Temple's bound with a proved gap for a 12-site piece of the triangular lattice in the Hubbard model

The sites, with one orbital each, lie on a triangular grid:

 1   2   3   4   5
   6   7   8   9  10
    11          12

The 21 nearest-neighbour bonds are 1–2–3–4–5, 6–7–8–9–10, 1–6, 2–6, 2–7, 3–7, 3–8, 4–8, 4–9, 5–9, 5–10, 6–11, 7–11, 9–12 and 10–12. The Hamiltonian is H = −Σ tᵢⱼhᵢⱼ + U Σ nᵢ↑nᵢ↓, where hᵢⱼ = Σσ (c†ᵢσ cⱼσ + h.c.) hops along a bond. The hopping tᵢⱼ is 0.5 on 1–6, and 1 on the other bonds, with U = 8.

With four electrons and total spin 0, this finite lattice model has 1,716 multiplets, with energies E₀ ≤ E₁ ≤ …. We bound E₀ from both sides, using only products of the Hamiltonian with vectors.

Bounds are rounded outwards: lower ones (including Temple's ρ) down, and upper ones (the mean energies) up. Differences and percentages come from the printed numbers.

Temple's inequality says that a state with mean energy m and variance σ² gives E₀ ≥ m − σ²/(ρ − m), provided that m < ρ ≤ E₁. It follows from ⟨(H − E₀)(H − ρ)⟩ ≥ 0. A Ritz value for E₁ is an upper bound, so it can't serve as ρ. But the repulsion is positive, so no level Eⱼ falls as U grows, and at U = 0 all are known. The one-electron levels are −3.7828, −2.9325, −1.4866, −0.7090, −0.3076, 0.2786, 0.8078, 1, 1.4147, 1.5900, 2.0068 and 2.1206. Listing their occupations from the lowest up, the free singlets begin:

level | occupations | energy
E₀ | 22 | −13.4306
E₁ | 211 | −11.9847
E₂ | 2101 | −11.2071
E₃ | 121 | −11.1344
E₄ | 21001 | −10.8057
E₅ | 202 | −10.5388

The free E₁ gives ρ = −11.985, but at U = 8 the best trial state has m = −11.8006189, which is above it. So start from E₂ ≥ −11.208 and raise U in steps, with the start and the steps planned from the numerical low spectrum up to the final U. Eⱼ ≥ x means that at most j levels lie below x, so finding i of them in a window under x leaves at most j − i below the window, there and at all larger U. Residuals verify each value to 10⁻⁴ (0.01 s in all, without the planning).

U | known | eigenvalues found below that | conclusion
2.4 | E₂ ≥ −11.208 | −11.2227 | E₁ ≥ −11.223

So ρ = −11.223 is valid at U = 8. The trial states are Lanczos vectors grown from the free ground singlet, which has Σ⟨nᵢ↑nᵢ↓⟩ = 0.00190 + 0.04294 + 0.02687 + 0.03267 + 0.02927 + 0.03186 + 0.07428 + 0.02419 + 0.08825 + 0.02477 + 0.00706 + 0.00782 = 0.39188, and so m ≈ −13.4306 + 8×0.39188. The tridiagonal matrix begins with −10.30, 2.67, 12.13, −0.11, 3.65 on its diagonal and 4.41, 4.84, 9.11, 4.68 beside it. Lehmann's bound is Temple's for the vector of the same Krylov space that makes it highest. Widths are shares of the 1.51 that m gains in all.

Lanczos steps | m ≥ E₀ | σ² | ρ − m | Temple | width | Lehmann | width
0 | −10.295 | 19.5 | −0.928 | no bound | – | no bound | –
1 | −11.656 | 2.04 | 0.433 | −16.4 | 314% | −16.1 | 294%
2 | −11.746 | 0.332 | 0.523 | −12.39 | 43% | −12.29 | 36%
3 | −11.787 | 0.112 | 0.564 | −11.99 | 13% | −11.93 | 9.5%
4 | −11.796 | 0.0248 | 0.573 | −11.840 | 2.9% | −11.830 | 2.3%
6 | −11.8000 | 0.00422 | 0.5770 | −11.8074 | 0.49% | −11.8045 | 0.30%
8 | −11.80053 | 0.000610 | 0.57753 | −11.8016 | 0.071% | −11.80116 | 0.042%
10 | −11.800602 | 0.000089 | 0.577602 | −11.80076 | 0.010% | −11.800683 | 0.0054%
12 | −11.8006144 | 0.0000281 | 0.5776144 | −11.800664 | 0.0033% | −11.800635 | 0.0014%
15 | −11.8006189 | 0.0000014 | 0.5776189 | −11.800622 | 0.00021% | −11.800621 | 0.00014%

Taking E₀ ≈ −11.8006189, after three steps the upper bound is off by 0.014 and Temple's by 0.19. The inequality allows the admixed states to sit at ρ, 0.578 above E₀, while their typical excitation energy σ²/(m − E₀) is 0.112/0.014 ≈ 8.0. The numerical E₁ ≈ −10.394 in place of ρ would narrow Temple's last bracket by a factor of 2.44. Temple's last bound is −11.800622, and Lehmann's best gives −11.800621 ≤ E₀ ≤ −11.8006189. This singlet is nondegenerate, with the next at least 0.5776189 higher.